How low can the lattice energy of rigid-ion AgVS₃ be, over all crystal structures?

Ions are modelled as classical hard spheres with central point charges: Ag⁺ of radius 1.15 Å, V⁵⁺ of radius 0.45 Å and S²⁻ of radius 1.85 Å. Two ions that don't overlap have the energy Z_i Z_j/r, with r in Å, so the unit is e²/(4πε₀ Å), about 14.4 eV. The radii only define a model, which needn't reproduce a real compound. Bound E₀, the infimum of the Ewald energy per formula unit over all periodic arrangements with the composition AgVS₃, at any density and with any cell.

Bounds are rounded outwards (lower ones down, upper ones up). Gaps come from the printed bounds.

Onsager spreads each charge over its ion's surface. By Newton's theorem no pair energy changes, and the total with the self-energies Z²/(2R) is a nonnegative field energy. So E₀ ≥ −(1/1.15 + 25/0.45 + 12/1.85)/2 ≈ −(0.8696 + 55.5556 + 6.4865)/2 ≥ −31.5. Shells of like sign may overlap, since that only lowers their repulsion. So the cations' shells can grow by δ if the anions' shrink by δ. The best δ solves 1/(1.15 + δ)² + 25/(0.45 + δ)² = 12/(1.85 − δ)², and δ = 0.91 gives E₀ ≥ −(1/2.06 + 25/1.36 + 12/0.94)/2 ≈ −(0.4854 + 18.3824 + 12.766)/2 ≥ −15.82.

The contact distances are Ag–Ag 2.3, Ag–V 1.6, Ag–S 3, V–V 0.9, V–S 2.3, S–S 3.7, and the radius ratios are 0.62 and 0.24. Each structure type (or its antitype) below has its free parameters tuned within a range and is shrunk until ions touch. Only the nearest shells are listed.
type | S around Ag | S around V | touching, to 0.5% | volume (Å³) | E, at most
tilted perovskite (c/a = 2.54) | 3 at 3.00, 6 at 3.70 | 6 at 2.62, 6 at 5.32 | Ag–S, S–S | 133 | −11.23
cubic perovskite | 12 at 3.70, 24 at 6.41 | 6 at 2.62, 24 at 5.85 | S–S | 143 | −11.18
ilmenite (c/a = 3.38) | 6 at 3.01–3.03, 6 at 4.78–4.79 | 3 at 2.30, 3 at 3.06 | Ag–S, V–S, S–S | 130 | −11.13
BaNiO₃ (c/a = 0.7) | 6 at 4.27, 6 at 4.42 | 6 at 2.63, 6 at 5.09 | S–S | 207 | −9.94
The first is R-3c (hexagonal axes) with a = 7.138 and c/a = 2.54, Ag at (0, 0, 1/4), V at (0, 0, 0), S at (0.421, 0, 1/4).
The tilted perovskite type lies 4.59 above the better smearing bound. No shells overlap in it, so all of that is field energy.

More generally, replace each pair energy by a smooth h_ij(r) that is no larger beyond contact. If the matrix of Fourier transforms ĥ_ij(k) is positive semidefinite, the sum of h over all pairs and self-pairs is a sum of squares over k, so E₀ ≥ −[h_AgAg(0) + h_VV(0) + 3h_SS(0)]/2. A semidefinite program takes h_ij as a Gaussian-smoothed pair energy plus a polynomial in r² times a Gaussian, and interval arithmetic verifies it. Its dual is the relaxed optimum, a set of neighbour shells (uncertified, and counted only above 0.02 neighbours) that no crystal need have. Gaps are relative to the best lattice energy found.
method | S touching Ag | S touching V | h_AgAg(0), h_VV(0), h_SS(0) | lower bound | gap | seconds (per Gaussian width)
ionic radii | – | – | 0.870, 55.556, 2.162 | −31.5 | 180% | –
shifted radii | – | – | 0.485, 18.382, 4.255 | −15.82 | 41% | –
degree 3 | 0.6 | 6.17 | 0.373, 12.505, 4.275 | −12.86 | 15% | 1.2
degree 7 | 1.09 | 5.71 | 0.380, 12.842, 3.975 | −12.58 | 12% | 3.8
degree 15 | 1.1 | 5.64 | 0.377, 12.775, 3.980 | −12.55 | 12% | 8.7
degree 23 | 1.1 | 5.64 | 0.377, 12.775, 3.979 | −12.55 | 12% | 12
So −12.55 ≤ E₀ ≤ −11.23.

nearest shells | relaxed optimum | tilted perovskite type
Ag around Ag | 7.07 at 7.14, 2.72 at 9.12 | 6 at 5.11, 6 at 7.14
V around Ag | 1.33 at 5.18, 1.04 at 8.29 | 6 at 4.39, 2 at 4.53
S around Ag | 1.1 at 3.00, 4 at 5.69 | 3 at 3.00, 6 at 3.70
V around V | 7.46 at 4.53, 7.13 at 5.63 | 6 at 5.11, 6 at 7.14
S around V | 5.64 at 2.30, 26.4 at 5.00 | 6 at 2.62, 6 at 5.32
S around S | 12.2 at 3.70, 15 at 5.74 | 8 at 3.70, 2 at 4.40
Without the hard cores between like charges, the bound falls to −14.17, and the optimum has S–S pairs at 2.50.